Truncating the repulsion without losing the lower bound

Example 1: Sc(OH)₄⁻ (singlet), in the valence orbitals of 6-31G

Sc(OH)₄⁻, tetrahedral at the metal. Its nuclei are fixed at these points, in Å:
Sc 0 0 0.045
O2 0 1.568 −1.063
H3 0 1.563 −2.023
O4 0 −1.568 −1.063
H5 0 −1.563 −2.023
O6 −1.568 0 1.154
H7 −2.471 0 0.829
O8 1.568 0 1.154
H9 2.471 0 0.829
We keep 32 electrons in 26 localized RHF/6-31G valence orbitals, freeze 26 core electrons and leave out everything beyond the span of the intrinsic atomic orbitals (built on a minimal ANO-RCC basis, with no 4p shell on Sc). Filled in Hartree–Fock: 1 = σ(Sc–O2), 2 = σ(Sc–O4), 3 = σ(Sc–O6), 4 = σ(Sc–O8), 5 = sp(O2), 6 = px(O2), 7 = σ(O2–H3), 8 = sp(O4), 9 = px(O4), 10 = σ(O4–H5), 11 = sp(O6), 12 = py(O6), 13 = σ(O6–H7), 14 = sp(O8), 15 = py(O8), 16 = σ(O8–H9). Empty: 17 = s(Sc), 18 = dz²(Sc), 19 = dxy(Sc), 20 = dx²−y²(Sc), 21 = dyz(Sc), 22 = dxz(Sc), 23 = σ*(O2–H3), 24 = σ*(O4–H5), 25 = σ*(O6–H7), 26 = σ*(O8–H9).

H is the Hamiltonian in these orbitals, defined by its integrals rounded to doubles, and E₀ is its lowest singlet energy, in this finite basis and not the continuum. Energies are in millihartree, measured from the Hartree–Fock energy, rounded to −1061.65745 hartree. Hartree–Fock means the solution that our iterations reach, which need not be the lowest. Bounds are proved, rounding errors included, and other numbers are only computed. The bounds are rounded outwards, and the windows between them come from the printed numbers. A solve can stop short of its optimum, usually by under 0.1 millihartree, so two solves of the same program can differ slightly.

A lower bound comes from a semidefinite program that writes H minus the bound as a sum of squares, plus terms that vanish at this electron number and spin. The P, Q and G conditions supply the squares O†O in which O is a sum of terms a_p a_q (P), of terms a†_p a†_q (Q), or of terms a†_p a_q and a constant (G). The T2′ condition supplies (C + u)†(C + u) + (C + v)(C + v)†, whose three-body parts cancel. Here C is a sum of cubic terms a†_p a_q a_r, and u and v are sums of single annihilators. We use the doublet part of T2′, in which C has spin ½ and is a sum of terms E_pq a_r, where E_pq = a†_p↑ a_q↑ + a†_p↓ a_q↓. The dual program minimizes the energy over one- and two-electron density matrices that give the vanishing terms a zero mean and no allowed square a negative one. No real state need have these relaxed density matrices.

An upper bound comes from a trial state, for which we try two or more choices of orbitals and starting point, suggested by a rough solve with T2′, and keep the most promising. Apart from the bound, we compute the state's second-order perturbation correction, from a random sample of its terms if there are too many to sum.

A selected-CI trial state of about 1 million determinants in localized orbitals gives E₀ ≤ −137.4, and second-order perturbation theory would lower its energy by 0.33. P, Q and G give E₀ ≥ −169.2, so the window between the bounds is 31.8 wide. Adding T2′ gives E₀ ≥ −139.2, a window of 1.8.

Large calculations often approximate the integrals by a few factors, but simply dropping the rest could move the energy either way. Here is a truncation that can only lower it. As a matrix on the 26·27/2 = 351 pairs of orbitals, (pq|rs) is positive semidefinite, so it is a sum of products L_pq L_rs, with symmetric factors L. Let L̂ = Σ L_pq a†_p a_q, summed over spin. Each factor contributes ½L̂² to H, less a one-electron term that cancels the self-repulsion. We keep every one-electron term. But for all except the first k factors we replace ½L̂² by its tangent ℓL̂ − ½ℓ², which lowers H by the square ½(L̂ − ℓ)². We then bound what is left with P, Q, G and T2′.

With ℓ equal to the trial state's mean of L̂, the loss is, to first order, half the sum of the dropped factors' variances, unless the truncation brings another state down. Any orthogonal mixing of the factors gives the same integrals, so we compare four ways to choose them. For each we show some factors, with their largest elements L_pq in √hartree, and then truncate further and further.

Eigenvectors. Diagonalize the matrix (pq|rs) on ordered pairs, and take the largest eigenvalues first.
factor | largest elements | Σ L_pq² | variance in the trial state
1 | 0.62 at 22,22: dxz(Sc), dxz(Sc); 0.61 at 21,21; 0.61 at 19,19 | 7500 | 38
2 | 0.52 at 16,16: σ(O8–H9), σ(O8–H9); −0.52 at 13,13; 0.50 at 14,14 | 2600 | 170
3 | 0.37 at 7,7: σ(O2–H3), σ(O2–H3); 0.37 at 10,10; −0.37 at 11,11 | 2500 | 170
5 | 0.39 at 18,18: dz²(Sc), dz²(Sc); 0.39 at 22,22; 0.38 at 20,20 | 1400 | 190
12 | 0.14 at 12,3: py(O6), σ(Sc–O6); −0.14 at 15,4; 0.12 at 9,2 | 300 | 32
15 | 0.18 at 11,11: sp(O6), sp(O6); −0.18 at 14,14; −0.17 at 3,3 | 290 | 40
23 | 0.07 at 18,18: dz²(Sc), dz²(Sc); −0.07 at 20,20; −0.07 at 19,19 | 99 | 22
Keeping the first k:
k | largest error in an integral | half the dropped variance in Hartree–Fock | in the trial state | E₀ ≥ | loss
154 | 0.011 | 0.25 | 0.25 | −139.4 | 0.2
128 | 0.039 | 1.9 | 1.9 | −141.1 | 1.9
90 | 0.79 | 26 | 26 | −165.0 | 25.8
58 | 10 | 140 | 140 | −276.0 | 136.8
40 | 23 | 260 | 260 | −406.0 | 266.8
27 | 39 | 370 | 370 | −522.2 | 383.0

Pivoted Cholesky. Each factor removes the largest remaining diagonal element (pq|pq).
factor | largest elements | Σ L_pq² | variance in the trial state
1 | 0.90 at 14,14: sp(O8), sp(O8); 0.72 at 15,15; 0.67 at 4,4 | 3700 | 120
2 | 0.89 at 5,5: sp(O2), sp(O2); 0.70 at 6,6; 0.65 at 1,1 | 3200 | 130
3 | 0.88 at 8,8: sp(O4), sp(O4); 0.69 at 9,9; 0.63 at 2,2 | 2900 | 130
5 | 0.62 at 16,16: σ(O8–H9), σ(O8–H9); 0.52 at 26,26; 0.21 at 15,15 | 820 | 51
8 | 0.61 at 10,10: σ(O4–H5), σ(O4–H5); 0.51 at 24,24; 0.21 at 9,9 | 810 | 51
32 | 0.21 at 25,25: σ*(O6–H7), σ*(O6–H7); −0.03 at 13,3; 0.03 at 11,3 | 49 | 3.5
46 | 0.16 at 17,17: s(Sc), s(Sc); 0.03 at 17,3; 0.03 at 17,4 | 47 | 15
Keeping the first k:
k | largest error in an integral | half the dropped variance in Hartree–Fock | in the trial state | E₀ ≥ | loss
154 | 0.035 | 0.58 | 0.58 | −139.8 | 0.6
128 | 0.18 | 5.8 | 5.8 | −144.9 | 5.7
90 | 1.9 | 52 | 51 | −190.0 | 50.8
58 | 12 | 270 | 260 | −399.4 | 260.2
40 | 33 | 440 | 430 | −581.1 | 441.9

Fluctuations in Hartree–Fock. Mix the factors so that their covariance matrix in Hartree–Fock is diagonal, and take the largest variance first. To break ties, we first add 10⁻⁴ times their overlap matrix Σ L_pq L′_pq.
factor | largest elements | Σ L_pq² | variance in the trial state
1 | 0.34 at 11,11: sp(O6), sp(O6); 0.34 at 14,14; 0.32 at 12,12 | 1200 | 340
2 | 0.35 at 5,5: sp(O2), sp(O2); −0.35 at 8,8; 0.33 at 1,1 | 1200 | 330
3 | 0.33 at 14,14: sp(O8), sp(O8); −0.33 at 11,11; 0.31 at 4,4 | 1200 | 330
5 | 0.47 at 18,18: dz²(Sc), dz²(Sc); 0.46 at 20,20; 0.46 at 22,22 | 1400 | 190
9 | 0.23 at 13,13: σ(O6–H7), σ(O6–H7); 0.23 at 16,16; −0.18 at 10,10 | 490 | 97
33 | 0.18 at 8,8: sp(O4), sp(O4); 0.18 at 5,5; 0.12 at 9,9 | 250 | 15
51 | 0.11 at 13,13: σ(O6–H7), σ(O6–H7); −0.11 at 16,16; 0.09 at 25,25 | 65 | 5.9
Keeping the first k:
k | largest error in an integral | half the dropped variance in Hartree–Fock | in the trial state | E₀ ≥ | loss
154 | 2.1 | 0.0032 | 0.56 | −139.8 | 0.6
128 | 15 | 0.032 | 3.2 | −142.6 | 3.4
90 | 63 | 1.4 | 8.1 | −148.1 | 8.9
58 | 350 | 26 | 37 | −178.2 | 39.0
40 | 400 | 80 | 96 | −242.0 | 102.8
27 | 420 | 170 | 190 | −350.9 | 211.7

Fluctuations in the trial state. Do the same with their covariance in the trial state.
factor | largest elements | Σ L_pq² | variance in the trial state
1 | 0.34 at 11,11: sp(O6), sp(O6); 0.34 at 14,14; 0.32 at 12,12 | 1200 | 340
2 | 0.35 at 8,8: sp(O4), sp(O4); −0.35 at 5,5; 0.33 at 9,9 | 1200 | 330
3 | 0.32 at 5,5: sp(O2), sp(O2); 0.32 at 8,8; 0.30 at 6,6 | 1100 | 330
5 | 0.48 at 18,18: dz²(Sc), dz²(Sc); 0.47 at 20,20; 0.47 at 22,22 | 1500 | 190
15 | 0.12 at 8,8: sp(O4), sp(O4); 0.12 at 5,5; −0.09 at 3,3 | 230 | 58
25 | 0.09 at 11,11: sp(O6), sp(O6); −0.09 at 14,14; 0.04 at 17,6 | 66 | 23
29 | 0.08 at 15,4: py(O8), σ(Sc–O8); −0.08 at 12,3; −0.08 at 6,1 | 78 | 20
Keeping the first k:
k | largest error in an integral | half the dropped variance in Hartree–Fock | in the trial state | E₀ ≥ | loss
154 | 0.22 | 0.034 | 0.058 | −139.3 | 0.1
128 | 2.7 | 0.17 | 0.36 | −139.6 | 0.4
90 | 180 | 2.7 | 4.7 | −144.2 | 5.0
58 | 310 | 27 | 36 | −176.5 | 37.3
40 | 390 | 81 | 95 | −240.0 | 100.8
27 | 410 | 170 | 190 | −347.3 | 208.1

The point ℓ can matter too. Any other choice adds ½ Σ (⟨L̂⟩ − ℓ)² to the first-order loss. Keeping 128 eigenvectors:
ℓ for each factor | that addition, in the trial state | E₀ ≥ | loss
its mean in the trial state | 0 | −141.1 | 1.9
its mean in Hartree–Fock | under 0.001 | −141.1 | 1.9
0 | 0.027 | −141.1 | 1.9

Among these tries, the fewest factors that still beat P, Q and G on the whole H are 90 for eigenvectors, 90 for Hartree–Fock fluctuations, 90 for trial-state fluctuations and 128 for Cholesky factors.

Example 2: Sc(OH)₃ (singlet), in the valence orbitals of 6-31G

The definitions and methods carry over from above, with every symbol now referring to this example.

Sc(OH)₃, trigonal planar at the metal. Its nuclei are fixed at these points, in Å:
Sc 0 −0.049 0
O2 0.93 −0.049 1.611
H3 1.205 0.737 2.088
O4 0.93 −0.049 −1.611
H5 1.205 0.737 −2.088
O6 −1.86 −0.049 0
H7 −2.411 0.737 0
We keep 24 electrons in 21 localized RHF/6-31G valence orbitals, freeze 24 core electrons and leave out everything beyond the span of the intrinsic atomic orbitals (built on a minimal ANO-RCC basis, with no 4p shell on Sc). Filled in Hartree–Fock: 1 = σ(Sc–O2), 2 = σ(Sc–O4), 3 = σ(Sc–O6), 4 = sp(O2), 5 = p(O2), 6 = σ(O2–H3), 7 = sp(O4), 8 = p(O4), 9 = σ(O4–H5), 10 = sp(O6), 11 = pz(O6), 12 = σ(O6–H7). Empty: 13 = sd(Sc), 14 = dxy(Sc), 15 = dyz(Sc), 16 = d(Sc), 17 = dxz(Sc), 18 = sd′(Sc), 19 = σ*(O2–H3), 20 = σ*(O4–H5), 21 = σ*(O6–H7).

Energies are in millihartree, measured from the Hartree–Fock energy, rounded to −986.14430 hartree.

A selected-CI trial state of about 1 million determinants in localized orbitals gives E₀ ≤ −113.8, and second-order perturbation theory would lower its energy by 0.13. P, Q and G give E₀ ≥ −143.4, so the window between the bounds is 29.6 wide. Adding T2′ gives E₀ ≥ −115.3, a window of 1.5.

Eigenvectors.
factor | largest elements | Σ L_pq² | variance in the trial state
1 | 0.63 at 17,17: dxz(Sc), dxz(Sc); 0.63 at 16,16; 0.61 at 14,14 | 6600 | 36
2 | 0.51 at 9,9: σ(O4–H5), σ(O4–H5); −0.51 at 6,6; 0.50 at 7,7 | 2600 | 200
3 | 0.59 at 12,12: σ(O6–H7), σ(O6–H7); 0.58 at 10,10; 0.56 at 11,11 | 2600 | 200
5 | 0.20 at 21,21: σ*(O6–H7), σ*(O6–H7); 0.20 at 20,20; 0.20 at 19,19 | 580 | 210
6 | 0.25 at 20,20: σ*(O4–H5), σ*(O4–H5); −0.25 at 19,19; 0.23 at 9,9 | 550 | 180
28 | 0.11 at 5,5: p(O2), p(O2); −0.11 at 8,8; −0.08 at 4,4 | 76 | 13
30 | 0.10 at 8,8: p(O4), p(O4); 0.10 at 5,5; 0.10 at 11,11 | 75 | 10
Keeping the first k:
k | largest error in an integral | half the dropped variance in Hartree–Fock | in the trial state | E₀ ≥ | loss
134 | 0.0031 | 0.088 | 0.087 | −115.4 | 0.1
87 | 0.24 | 9.2 | 9.1 | −124.4 | 9.1
65 | 2.0 | 41 | 40 | −155.4 | 40.1
52 | 5.9 | 100 | 100 | −216.5 | 101.2
37 | 13 | 170 | 170 | −286.7 | 171.4
22 | 35 | 290 | 300 | −420.0 | 304.7

Pivoted Cholesky.
factor | largest elements | Σ L_pq² | variance in the trial state
1 | 0.90 at 7,7: sp(O4), sp(O4); 0.72 at 8,8; 0.67 at 2,2 | 3500 | 130
2 | 0.88 at 6,6: σ(O2–H3), σ(O2–H3); 0.77 at 19,19; 0.65 at 5,5 | 3100 | 95
3 | 0.87 at 12,12: σ(O6–H7), σ(O6–H7); 0.76 at 21,21; 0.64 at 11,11 | 2800 | 100
5 | 0.62 at 1,1: σ(Sc–O2), σ(Sc–O2); 0.35 at 5,5; 0.30 at 4,4 | 1000 | 110
17 | 0.28 at 11,3: pz(O6), σ(Sc–O6); 0.13 at 11,10; 0.12 at 12,11 | 250 | 21
28 | 0.21 at 13,13: sd(Sc), sd(Sc); 0.06 at 18,18; −0.02 at 16,16 | 52 | 4.0
42 | 0.13 at 17,15: dxz(Sc), dyz(Sc); 0.02 at 14,13; −0.02 at 15,11 | 38 | 5.9
Keeping the first k:
k | largest error in an integral | half the dropped variance in Hartree–Fock | in the trial state | E₀ ≥ | loss
134 | 0.022 | 0.20 | 0.20 | −115.5 | 0.2
87 | 0.70 | 15 | 15 | −130.2 | 14.9
65 | 4.8 | 83 | 81 | −196.2 | 80.9
52 | 7.8 | 190 | 180 | −298.0 | 182.7
37 | 22 | 260 | 250 | −371.6 | 256.3
22 | 46 | 400 | 400 | −525.2 | 409.9

Fluctuations in Hartree–Fock.
factor | largest elements | Σ L_pq² | variance in the trial state
1 | 0.41 at 10,10: sp(O6), sp(O6); 0.39 at 11,11; 0.38 at 3,3 | 1300 | 340
2 | 0.35 at 7,7: sp(O4), sp(O4); −0.35 at 4,4; 0.34 at 8,8 | 1300 | 340
3 | 0.27 at 7,7: sp(O4), sp(O4); 0.27 at 4,4; 0.27 at 10,10 | 1100 | 340
5 | 0.44 at 21,21: σ*(O6–H7), σ*(O6–H7); 0.41 at 12,12; 0.37 at 3,3 | 1200 | 120
17 | 0.12 at 4,4: sp(O2), sp(O2); −0.12 at 7,7; 0.05 at 5,5 | 87 | 28
31 | 0.19 at 16,16: d(Sc), d(Sc); 0.19 at 17,17; 0.12 at 3,3 | 200 | 14
41 | 0.03 at 6,5: σ(O2–H3), p(O2); −0.03 at 9,8; 0.03 at 12,11 | 15 | 5.6
Keeping the first k:
k | largest error in an integral | half the dropped variance in Hartree–Fock | in the trial state | E₀ ≥ | loss
134 | 0.61 | under 0.001 | 0.090 | −115.4 | 0.1
87 | 27 | 0.044 | 3.9 | −119.7 | 4.4
65 | 250 | 2.8 | 9.6 | −125.9 | 10.6
52 | 290 | 12 | 20 | −137.0 | 21.7
37 | 400 | 45 | 57 | −175.9 | 60.6
22 | 430 | 140 | 160 | −288.7 | 173.4

Fluctuations in the trial state.
factor | largest elements | Σ L_pq² | variance in the trial state
1 | 0.36 at 4,4: sp(O2), sp(O2); −0.36 at 7,7; 0.34 at 5,5 | 1300 | 340
2 | 0.41 at 10,10: sp(O6), sp(O6); 0.39 at 11,11; 0.38 at 3,3 | 1300 | 340
3 | 0.27 at 10,10: sp(O6), sp(O6); 0.27 at 7,7; 0.27 at 4,4 | 1100 | 340
5 | 0.39 at 19,19: σ*(O2–H3), σ*(O2–H3); −0.39 at 20,20; 0.36 at 6,6 | 1300 | 120
19 | 0.06 at 18,17: sd′(Sc), dxz(Sc); −0.06 at 18,11; −0.04 at 12,11 | 49 | 25
29 | 0.20 at 16,16: d(Sc), d(Sc); 0.20 at 17,17; 0.13 at 3,3 | 230 | 14
33 | 0.07 at 11,11: pz(O6), pz(O6); −0.06 at 5,4; −0.06 at 8,7 | 53 | 10
Keeping the first k:
k | largest error in an integral | half the dropped variance in Hartree–Fock | in the trial state | E₀ ≥ | loss
134 | 0.074 | 0.0069 | 0.014 | −115.3 | within rounding
87 | 31 | 0.43 | 1.0 | −116.5 | 1.2
65 | 260 | 4.7 | 7.6 | −123.3 | 8.0
52 | 280 | 13 | 19 | −135.1 | 19.8
37 | 390 | 46 | 56 | −174.1 | 58.8
22 | 430 | 140 | 160 | −285.3 | 170.0

The point ℓ can matter too. Keeping 87 eigenvectors:
ℓ for each factor | that addition, in the trial state | E₀ ≥ | loss
its mean in the trial state | 0 | −124.4 | 9.1
its mean in Hartree–Fock | 0.0049 | −124.4 | 9.1
0 | 0.12 | −124.5 | 9.2

Among these tries, the fewest factors that still beat P, Q and G on the whole H are 52 for Hartree–Fock fluctuations, 52 for trial-state fluctuations, 87 for eigenvectors and 87 for Cholesky factors.

Example 3: the molecule C₄H₆O (SMILES CC1CC1=O) with its C1–C2 bond stretched to 2.10 Å, in the valence orbitals of 6-31G

The definitions and methods carry over from above, with every symbol now referring to this example.

The molecule C₄H₆O (SMILES CC1CC1=O, with its heavy atoms numbered from the left), with its C1–C2 bond stretched from 1.51 to 2.10 Å. Its nuclei are fixed at these points, in Å:
C1 0.411 0.734 −2.07
C2 −0.578 −0.186 −0.463
C3 0.123 −1.31 0.322
C4 −0.113 0.008 0.912
O 0.019 0.731 1.849
H6 −0.017 1.716 −2.265
H7 1.467 0.859 −1.846
H8 0.315 0.13 −2.971
H9 −1.646 −0.301 −0.612
H10 −0.46 −2.155 0.655
H11 1.134 −1.569 0.042
We keep 28 electrons in 26 localized RHF/6-31G valence orbitals, freeze 10 core electrons and leave out everything beyond the span of the intrinsic atomic orbitals (built on a minimal ANO-RCC basis). Filled in Hartree–Fock: 1 = σ(C1–C2), 2 = σ(C1–H6), 3 = σ(C1–H7), 4 = σ(C1–H8), 5 = σ(C2–C3), 6 = σ(C2–C4), 7 = σ(C2–H9), 8 = σ(C3–C4), 9 = σ(C3–H10), 10 = σ(C3–H11), 11 = σ(C4–O), 12 = π(C4–O), 13 = sp(O), 14 = p(O). Empty: 15 = σ*(C1–C2), 16 = σ*(C1–H6), 17 = σ*(C1–H7), 18 = σ*(C1–H8), 19 = σ*(C2–C3), 20 = σ*(C2–C4), 21 = σ*(C2–H9), 22 = σ*(C3–C4), 23 = σ*(C3–H10), 24 = σ*(C3–H11), 25 = σ*(C4–O), 26 = π*(C4–O).

Energies are in millihartree, measured from the Hartree–Fock energy, rounded to −229.57011 hartree.

A selected-CI trial state of about 500,000 determinants in localized orbitals gives E₀ ≤ −332.5, and second-order perturbation theory would lower its energy by 3.2. P, Q and G give E₀ ≥ −457.5, so the window between the bounds is 125.0 wide. Adding T2′ gives E₀ ≥ −340.1, a window of 7.6.

Eigenvectors.
factor | largest elements | Σ L_pq² | variance in the trial state
1 | 0.66 at 20,20: σ*(C2–C4), σ*(C2–C4); 0.65 at 11,11; 0.65 at 6,6 | 7900 | 51
2 | 0.50 at 11,11: σ(C4–O), σ(C4–O); −0.47 at 4,4; 0.47 at 13,13 | 3000 | 190
3 | 0.40 at 13,13: sp(O), sp(O); −0.38 at 9,9; −0.38 at 23,23 | 2400 | 260
5 | 0.29 at 13,13: sp(O), sp(O); −0.28 at 26,12; −0.26 at 25,11 | 1200 | 380
8 | 0.36 at 3,3: σ(C1–H7), σ(C1–H7); 0.32 at 17,17; −0.23 at 2,2 | 620 | 140
9 | 0.25 at 10,10: σ(C3–H11), σ(C3–H11); 0.24 at 7,7; 0.24 at 24,24 | 590 | 200
50 | 0.12 at 15,1: σ*(C1–C2), σ(C1–C2); 0.05 at 20,6; −0.03 at 22,8 | 57 | 37
Keeping the first k:
k | largest error in an integral | half the dropped variance in Hartree–Fock | in the trial state | E₀ ≥ | loss
170 | 0.0012 | 0.045 | 0.045 | −340.2 | 0.1
109 | 0.050 | 1.5 | 1.5 | −341.6 | 1.5
80 | 1.2 | 19 | 19 | −359.0 | 18.9
54 | 9.4 | 55 | 61 | −402.3 | 62.2
38 | 19 | 330 | 320 | −663.1 | 323.0
27 | 45 | 500 | 480 | −835.8 | 495.7

Pivoted Cholesky.
factor | largest elements | Σ L_pq² | variance in the trial state
1 | 0.95 at 11,11: σ(C4–O), σ(C4–O); 0.82 at 25,25; 0.70 at 14,14 | 4800 | 110
2 | 0.82 at 4,4: σ(C1–H8), σ(C1–H8); 0.75 at 18,18; 0.48 at 16,16 | 2900 | 92
3 | 0.78 at 9,9: σ(C3–H10), σ(C3–H10); 0.73 at 23,23; 0.44 at 24,24 | 2600 | 130
5 | 0.72 at 13,13: sp(O), sp(O); 0.40 at 14,14; 0.26 at 12,12 | 1000 | 150
15 | 0.34 at 23,9: σ*(C3–H10), σ(C3–H10); 0.10 at 24,10; 0.09 at 22,8 | 330 | 230
16 | 0.33 at 25,11: σ*(C4–O), σ(C4–O); 0.15 at 26,12; −0.10 at 14,14 | 360 | 230
42 | 0.14 at 22,22: σ*(C3–C4), σ*(C3–C4); 0.02 at 26,26; 0.02 at 19,19 | 23 | 2.4
Keeping the first k:
k | largest error in an integral | half the dropped variance in Hartree–Fock | in the trial state | E₀ ≥ | loss
170 | 0.0042 | 0.098 | 0.099 | −340.2 | 0.1
109 | 0.20 | 4.5 | 4.4 | −344.6 | 4.5
80 | 2.2 | 42 | 42 | −382.0 | 41.9
54 | 13 | 300 | 290 | −632.6 | 292.5
38 | 25 | 620 | 590 | −948.1 | 608.0

Fluctuations in Hartree–Fock.
factor | largest elements | Σ L_pq² | variance in the trial state
1 | 0.39 at 13,13: sp(O), sp(O); −0.38 at 25,11; −0.36 at 26,12 | 1400 | 460
2 | 0.29 at 19,5: σ*(C2–C3), σ(C2–C3); −0.27 at 15,1; 0.26 at 7,7 | 1100 | 390
3 | 0.32 at 19,19: σ*(C2–C3), σ*(C2–C3); 0.30 at 5,5; 0.27 at 9,9 | 1400 | 390
5 | 0.53 at 11,11: σ(C4–O), σ(C4–O); 0.51 at 25,25; 0.46 at 14,14 | 2000 | 240
24 | 0.30 at 11,11: σ(C4–O), σ(C4–O); −0.26 at 13,13; 0.18 at 25,25 | 320 | 76
25 | 0.22 at 14,11: p(O), σ(C4–O); 0.19 at 14,13; −0.15 at 25,14 | 280 | 67
32 | 0.05 at 15,3: σ*(C1–C2), σ(C1–H7); −0.05 at 19,8; 0.05 at 17,15 | 78 | 37
Keeping the first k:
k | largest error in an integral | half the dropped variance in Hartree–Fock | in the trial state | E₀ ≥ | loss
170 | 0.20 | under 0.001 | 0.15 | −340.3 | 0.2
109 | 19 | 0.080 | 5.2 | −345.8 | 5.7
80 | 57 | 1.5 | 10 | −351.3 | 11.2
54 | 370 | 22 | 36 | −377.9 | 37.8
38 | 420 | 79 | 97 | −445.1 | 105.0
27 | 420 | 270 | 290 | −642.7 | 302.6

Fluctuations in the trial state.
factor | largest elements | Σ L_pq² | variance in the trial state
1 | 0.38 at 25,11: σ*(C4–O), σ(C4–O); −0.35 at 13,13; 0.35 at 26,12 | 1300 | 470
2 | 0.31 at 19,5: σ*(C2–C3), σ(C2–C3); −0.27 at 9,9; −0.27 at 10,10 | 1200 | 400
3 | 0.28 at 19,19: σ*(C2–C3), σ*(C2–C3); −0.28 at 15,1; 0.26 at 5,5 | 1200 | 380
5 | 0.52 at 11,11: σ(C4–O), σ(C4–O); 0.50 at 25,25; 0.45 at 14,14 | 1900 | 240
23 | 0.26 at 7,7: σ(C2–H9), σ(C2–H9); 0.20 at 21,21; 0.12 at 10,10 | 340 | 83
30 | 0.12 at 14,13: p(O), sp(O); 0.11 at 14,11; 0.06 at 25,20 | 130 | 41
31 | 0.04 at 10,5: σ(C3–H11), σ(C2–C3); 0.04 at 9,8; −0.04 at 9,5 | 84 | 38
Keeping the first k:
k | largest error in an integral | half the dropped variance in Hartree–Fock | in the trial state | E₀ ≥ | loss
170 | 0.043 | 0.0075 | 0.015 | −340.1 | within rounding
109 | 4.3 | 0.29 | 0.53 | −340.7 | 0.6
80 | 280 | 3.2 | 5.8 | −346.2 | 6.1
54 | 370 | 23 | 34 | −375.6 | 35.5
38 | 410 | 79 | 96 | −444.8 | 104.7
27 | 420 | 270 | 290 | −641.6 | 301.5

The point ℓ can matter too. Keeping 80 eigenvectors:
ℓ for each factor | that addition, in the trial state | E₀ ≥ | loss
its mean in the trial state | 0 | −359.0 | 18.9
its mean in Hartree–Fock | 0.016 | −359.0 | 18.9
0 | 1.6 | −360.6 | 20.5

Among these tries, the fewest factors that still beat P, Q and G on the whole H are 38 for Hartree–Fock fluctuations, 38 for trial-state fluctuations, 54 for eigenvectors and 80 for Cholesky factors.